Critical couplings of the hard sphere with a polarization tail, from Birman–Schwinger traces

In the continuum in three dimensions, H = −∇² − g v(r) (ħ = 1, mass ½), with v(r) = 1/r⁴ outside a hard core at r = 1, where the wavefunction vanishes. Bound states with ℓ = 3 appear at couplings g₁ < g₂ < …. Bound the first two from the sums Tₙ = Σⱼ gⱼ⁻ⁿ, then repeat for ℓ = 4 and for ℓ = 5.

Bounds are rounded outwards (lower ones down, upper ones up). Percentages come from the printed numbers.

At zero energy the decaying radial function is f/r⁴, with f″ − 6f′/r = −g v f and f(∞) = 1. It fits the core when the Jost function D(g) = f(1) vanishes. In f = Σ(−g)ⁿfₙ, with f₀ = 1, the step from v fₙ to fₙ₊₁ turns r^(−p) into r^(2−p)/((p − 2)(p + 5)). With D = Σ(−g)ⁿdₙ:

v f₀ = 1/r⁴
f₁ = 1/(18r²)
d₁ = 1/18 ≈ 0.05555556
v f₁ = 1/(18r⁶)
f₂ = 1/(792r⁴)
d₂ = 1/792 ≈ 0.001262626
v f₂ = 1/(792r⁸)
f₃ = 1/(61776r⁶)
d₃ = 1/61776 ≈ 0.00001618752
v f₃ = 1/(61776r¹⁰)
f₄ = 1/(7413120r⁸)
d₄ = 1/7413120 ≈ 1.348960×10⁻⁷
d₅ = 1/1260230400, d₆ = 1/287332531200

Decimals are shown rounded, and later steps use unrounded values. D is the determinant Π(1 − g/gⱼ) of a positive kernel, so T₁ = d₁, T₂ = d₁T₁ − 2d₂, and so on by Newton's identities:

T₂ = 1/324 − 1/396 = 1/1782 ≈ 0.0005611672
T₃ = 1/32076 − 1/14256 + 1/20592 = 1/104247 ≈ 9.592602×10⁻⁶
T₄ = 1/1876446 − 1/1411344 + 1/1111968 − 1/1853280 = 19/103204530 ≈ 1.841004×10⁻⁷
T₅ ≈ 3.673143×10⁻⁹, T₆ ≈ 7.439655×10⁻¹¹

Positivity means Tₙ^(−1/n) < g₁ < Tₙ₋₁/Tₙ. By Bonferroni's inequalities, the first zero of D cut off at order n is a lower bound for odd n and an upper one for even n. A validated node count gives 48.8311 < g₁ < 48.8312, and brackets give each printed bound's relative error, from the middle of that interval.

n | Tₙ^(−1/n) | Tₙ₋₁/Tₙ | zero at order n
1 | 18.0 (63%) | none | 18.0 (63%)
2 | 42.2 (14%) | 99.0 (103%) | none
3 | 47.0 (3.7%) | 58.5 (20%) | 31.3 (36%)
4 | 48.27 (1.1%) | 52.2 (6.9%) | none
5 | 48.63 (0.41%) | 50.2 (2.8%) | 43.4 (11%)
6 | 48.761 (0.14%) | 49.38 (1.1%) | none

Four traces also define a 2×2 Ritz problem, (T₁ − gT₂)(T₃ − gT₄) = (T₂ − gT₃)², or g² − 429g + 19305 = 0. Its roots G₁ ≈ 51.0826 and G₂ ≈ 377.92 give g₁ ≤ 51.1, 1.5 times closer than T₃/T₄, and g₂ ≤ 378. Taking G₂⁻⁴ ≈ 4.90×10⁻¹¹ out of T₄ raises that trace's bound from 48.2765 to g₁ ≥ 48.2797, which removes 0.58% of its error. Taking G₁⁻³ ≈ 7.5021×10⁻⁶ out of T₃ gives g₂ ≥ 78, which is 28% below the node count's g₂ ≈ 108.52.

For ℓ = 4, the divisor is (p − 2)(p + 7):
v f₀ = 1/r⁴
f₁ = 1/(22r²)
d₁ = 1/22 ≈ 0.04545455
v f₁ = 1/(22r⁶)
f₂ = 1/(1144r⁴)
d₂ = 1/1144 ≈ 0.0008741259
v f₂ = 1/(1144r⁸)
f₃ = 1/(102960r⁶)
d₃ = 1/102960 ≈ 9.712510×10⁻⁶
v f₃ = 1/(102960r¹⁰)
f₄ = 1/(14002560r⁸)
d₄ = 1/14002560 ≈ 7.141551×10⁻⁸
T₂ = 1/484 − 1/572 = 1/3146 ≈ 0.0003178640
T₃ = 1/69212 − 1/25168 + 1/34320 = 1/259545 ≈ 3.852896×10⁻⁶
T₄ = 1/5709990 − 1/3599024 + 1/2265120 − 1/3500640 = 67/1261907790 ≈ 5.309421×10⁻⁸
Then g² − 585g + 36465 = 0, so 65.8 ≤ g₁ ≤ 71.0 and, from T₃, 98 ≤ g₂ ≤ 515.

For ℓ = 5, the divisor is (p − 2)(p + 9):
v f₀ = 1/r⁴
f₁ = 1/(26r²)
d₁ = 1/26 ≈ 0.03846154
v f₁ = 1/(26r⁶)
f₂ = 1/(1560r⁴)
d₂ = 1/1560 ≈ 0.0006410256
v f₂ = 1/(1560r⁸)
f₃ = 1/(159120r⁶)
d₃ = 1/159120 ≈ 6.284565×10⁻⁶
v f₃ = 1/(159120r¹⁰)
f₄ = 1/(24186240r⁸)
d₄ = 1/24186240 ≈ 4.134582×10⁻⁸
T₂ = 1/676 − 1/780 = 1/5070 ≈ 0.0001972387
T₃ = 1/131820 − 1/40560 + 1/53040 = 1/560235 ≈ 1.784965×10⁻⁶
T₄ = 1/14566110 − 1/7909200 + 1/4137120 − 1/6046560 = 77/4151341350 ≈ 1.854822×10⁻⁸
Then g² − 765g + 62985 = 0, so 85.6 ≤ g₁ ≤ 93.9 and, from T₃, 120 ≤ g₂ ≤ 672.

In these two cases node counts give g₁ ≈ 66.954 and 87.531, and g₂ ≈ 137.00 and 168.13, so g₂/g₁ goes from 2.22 to 2.05 and 1.92. Bargmann's 1/T₁ now falls short of g₁ by 67% and 70%, and T₂^(−1/2) by 16% and 19%. These intervals don't order the second ℓ = 3 level and the first ℓ = 5 level, which the node count puts at g ≈ 108.52 and 87.531.